Ground-state bootstrap of a triangle of quartic oscillators

On the whole of ℝ³, with ħ = 1, H = ½(p_x² + p_y² + p_z²) + V and
  V = (x² + y² + z²) + (x⁴ + y⁴ + z⁴) + (xy + xz + yz) + (x + y + z).
Bound the ground energy E₀ on both sides.

Bounds, including derived ones, are rounded outwards (lower ones down, upper ones up). Widths and growth factors come from the printed numbers, and keep two significant digits.

Expanded, V = x⁴ + y⁴ + z⁴ + x² + xy + xz + y² + yz + z² + x + y + z. The ground state is invariant under (y, z) → (z, y) and (x, y) → (y, x). The partial derivatives of V are
  V_x = 4x³ + 2x + y + z + 1
  V_y = 4y³ + x + 2y + z + 1
  V_z = 4z³ + x + y + 2z + 1
Stationarity, ⟨[H, O]⟩ = 0, gives
  O = xp_x: ⟨p_x²⟩ = 4⟨x⁴⟩ + 2⟨x²⟩ + ⟨xy⟩ + ⟨xz⟩ + ⟨x⟩
  O = p_x: 4⟨x³⟩ + 2⟨x⟩ + ⟨y⟩ + ⟨z⟩ + 1 = 0
So E₀ = ⟨ε⟩, with ε = 3x⁴ + 3y⁴ + 3z⁴ + 2x² + 2xy + 2xz + 2y² + 2yz + 2z² + 1.5x + 1.5y + 1.5z.

Every state has ⟨O†O⟩ ≥ 0, and the ground state also has ⟨O†[H, O]⟩ ≥ 0, as O cannot lower its energy. For O = ∂_x + W, with a polynomial W, these are ⟨P⟩ ≥ 0 and ⟨N⟩ ≥ 0, where
  P = xV_x + W² − W_x, N = ½V_xx − 2WV_x + 0.5|∇W|², and likewise in the other variables.

From below:
  O = ∂_x + 0.37 + 1.7x + 0.27y + 0.27z − 0.31x² + 0.04y² + 0.04z²: P₁ = 4.0961x⁴ − 0.0248x²y² − 0.0248x²z² + 0.0016y⁴ + 0.0032y²z² + 0.0016z⁴ − 1.054x³ − 0.1674x²y − 0.1674x²z + 0.136xy² + 0.136xz² + 0.0216y³ + 0.0216y²z + 0.0216yz² + 0.0216z³ + 4.6606x² + 1.918xy + 1.918xz + 0.1025y² + 0.1458yz + 0.1025z² + 2.878x + 0.1998y + 0.1998z − 1.5631
  O = ∂_y + 0.37 + 0.27x + 1.7y + 0.27z + 0.04x² − 0.31y² + 0.04z²: P₂ = 0.0016x⁴ − 0.0248x²y² + 0.0032x²z² + 4.0961y⁴ − 0.0248y²z² + 0.0016z⁴ + 0.0216x³ + 0.136x²y + 0.0216x²z − 0.1674xy² + 0.0216xz² − 1.054y³ − 0.1674y²z + 0.136yz² + 0.0216z³ + 0.1025x² + 1.918xy + 0.1458xz + 4.6606y² + 1.918yz + 0.1025z² + 0.1998x + 2.878y + 0.1998z − 1.5631
  O = ∂_z + 0.37 + 0.27x + 0.27y + 1.7z + 0.04x² + 0.04y² − 0.31z²: P₃ = 0.0016x⁴ + 0.0032x²y² − 0.0248x²z² + 0.0016y⁴ − 0.0248y²z² + 4.0961z⁴ + 0.0216x³ + 0.0216x²y + 0.136x²z + 0.0216xy² − 0.1674xz² + 0.0216y³ + 0.136y²z − 0.1674yz² − 1.054z³ + 0.1025x² + 0.1458xy + 1.918xz + 0.1025y² + 1.918yz + 4.6606z² + 0.1998x + 0.1998y + 2.878z − 1.5631
  ε − 0.5P₁ − 0.5P₂ − 0.5P₃ = 0.95035x⁴ + 0.0232x²y² + 0.0232x²z² + 0.95035y⁴ + 0.0232y²z² + 0.95035z⁴ + 0.5054x³ + 0.0049x²y + 0.0049x²z + 0.0049xy² + 0.0049xz² + 0.5054y³ + 0.0049y²z + 0.0049yz² + 0.5054z³ − 0.4328x² + 0.0091xy + 0.0091xz − 0.4328y² + 0.0091yz − 0.4328z² − 0.1388x − 0.1388y − 0.1388z + 2.34465
This equals 2.13 + vᵀGv, where the positive pivots of G's Gaussian elimination show that it is a sum of squares:
  v = (z², y², x², z, y, x, 1), G = [0.95035, 0.0116, 0.0116, 0.2527, 0.00245, 0.00245, −0.254; 0.0116, 0.95035, 0.0116, 0.00245, 0.2527, 0.00245, −0.254; 0.0116, 0.0116, 0.95035, 0.00245, 0.00245, 0.2527, −0.254; 0.2527, 0.00245, 0.00245, 0.0752, 0.00455, 0.00455, −0.0694; 0.00245, 0.2527, 0.00245, 0.00455, 0.0752, 0.00455, −0.0694; 0.00245, 0.00245, 0.2527, 0.00455, 0.00455, 0.0752, −0.0694; −0.254, −0.254, −0.254, −0.0694, −0.0694, −0.0694, 0.21465], pivots ≈ 0.95, 0.95, 0.95, 0.0080, 0.0059, 0.0053, 0.015
Hence E₀ ≥ 2.13.

From above:
  O = ∂_x + 2.7x: N₄ = −21.6x⁴ − 4.8x² − 5.4xy − 5.4xz − 5.4x + 4.645
  O = ∂_y + 2.7y: N₅ = −21.6y⁴ − 5.4xy − 4.8y² − 5.4yz − 5.4y + 4.645
  O = ∂_z + 2.7z: N₆ = −21.6z⁴ − 5.4xz − 5.4yz − 4.8z² − 5.4z + 4.645
  −ε − 0.2N₄ − 0.2N₅ − 0.2N₆ + 0.1V_x + 0.1V_y + 0.1V_z = 1.32x⁴ + 1.32y⁴ + 1.32z⁴ + 0.4x³ + 0.4y³ + 0.4z³ − 1.04x² + 0.16xy + 0.16xz − 1.04y² + 0.16yz − 1.04z² − 0.02x − 0.02y − 0.02z − 2.487
This equals −3.35 + vᵀGv:
  v = (z², y², x², z, y, x, 1), G = [1.32, 0, 0, 0.2, 0, 0, −0.58; 0, 1.32, 0, 0, 0.2, 0, −0.58; 0, 0, 1.32, 0, 0, 0.2, −0.58; 0.2, 0, 0, 0.12, 0.08, 0.08, −0.01; 0, 0.2, 0, 0.08, 0.12, 0.08, −0.01; 0, 0, 0.2, 0.08, 0.08, 0.12, −0.01; −0.58, −0.58, −0.58, −0.01, −0.01, −0.01, 0.863], pivots ≈ 1.3, 1.3, 1.3, 0.090, 0.018, 0.014, 0.026
Hence E₀ ≤ 3.35.

Give weight 1 to x, y and z and weight 2 to each momentum. Both conditions, for all O up to a total weight, and stationarity, for products of two such O, form a semidefinite program in the moments. Its least and greatest ⟨H⟩ bound E₀, and its duals are checked exactly. The width between the bounds is relative to the zero-point energy, E₀ − min V ≈ 2.88.

constraints | free moments | lower | upper | width | seconds
⟨V⟩ with position moments only | 10 | −0.3646 | none | — | 0.03
weight 2, without ⟨O†[H, O]⟩ ≥ 0 | 9 | 2.15 | none | — | 0.03
weight 2 (13 operators) | 13 | 2.15 | 3.19 | 0.36 | 0.06
weight 3 (32 operators) | 34 | 2.5144 | 2.546 | 0.011 | 0.2
weight 4 (71 operators) | 62 | 2.5176280 | 2.51796 | 1.2×10⁻⁴ | 1
weight 5 (140 operators) | 118 | 2.51763782 | 2.51763807 | 8.7×10⁻⁸ | 17

Trial states give E₀ ≤ 2.552 (Hartree product) and E₀ ≤ 2.51763785 (24 oscillator states a variable). The bootstrap's upper bound passes the first at weight 3.

With constraints left out at weight 4, each bound's distance from the opposite end of the best interval, [2.51763782, 2.51763785], grows by the factor in brackets:

restriction | lower | upper
momenta appear in no product | 2.5077 (×1000) | 3.11 (×1800)
no O above weight 2 mixes variables | 2.51749 (×15) | 2.51835 (×2.2)
no O above weight 2 mixes three variables | 2.517627 (×1.1) | 2.51796 (×1.0)
⟨O†O⟩ only without momenta | 2.30 (×22000) | 2.590 (×220)
⟨O†O⟩ only to weight 3 | 2.5158 (×190) | 2.5244 (×21)

The same constraints bound other means. The further columns are uncertified.

mean of | certified at weight 4 | a loose optimum at weight 2, without ⟨O†[H, O]⟩ ≥ 0 | Hartree product state
x | [−0.15007, −0.14999] | −0.13 | −0.15
x² | [0.25761, 0.25780] | 0.31 | 0.25
xy | [0.000783, 0.000865] | −0.019 | 0.023
x⁴ | [0.18235, 0.18249] | 0.11 | 0.18
p_x² | [1.09656, 1.09683] | 0.90 | 1.10

The covariance of x and y is in [−0.02174, −0.02163], so they are anticorrelated. The variance of x is at least 0.235, so the dipole sum rule makes its polarizability at least 4 × 0.235² ≥ 0.220. The harmonic approximation min V + ½Σω, with min V ≈ −0.365 and ω ≈ 1.29, 1.29, 2.16, gives 2.005, which is provably too low.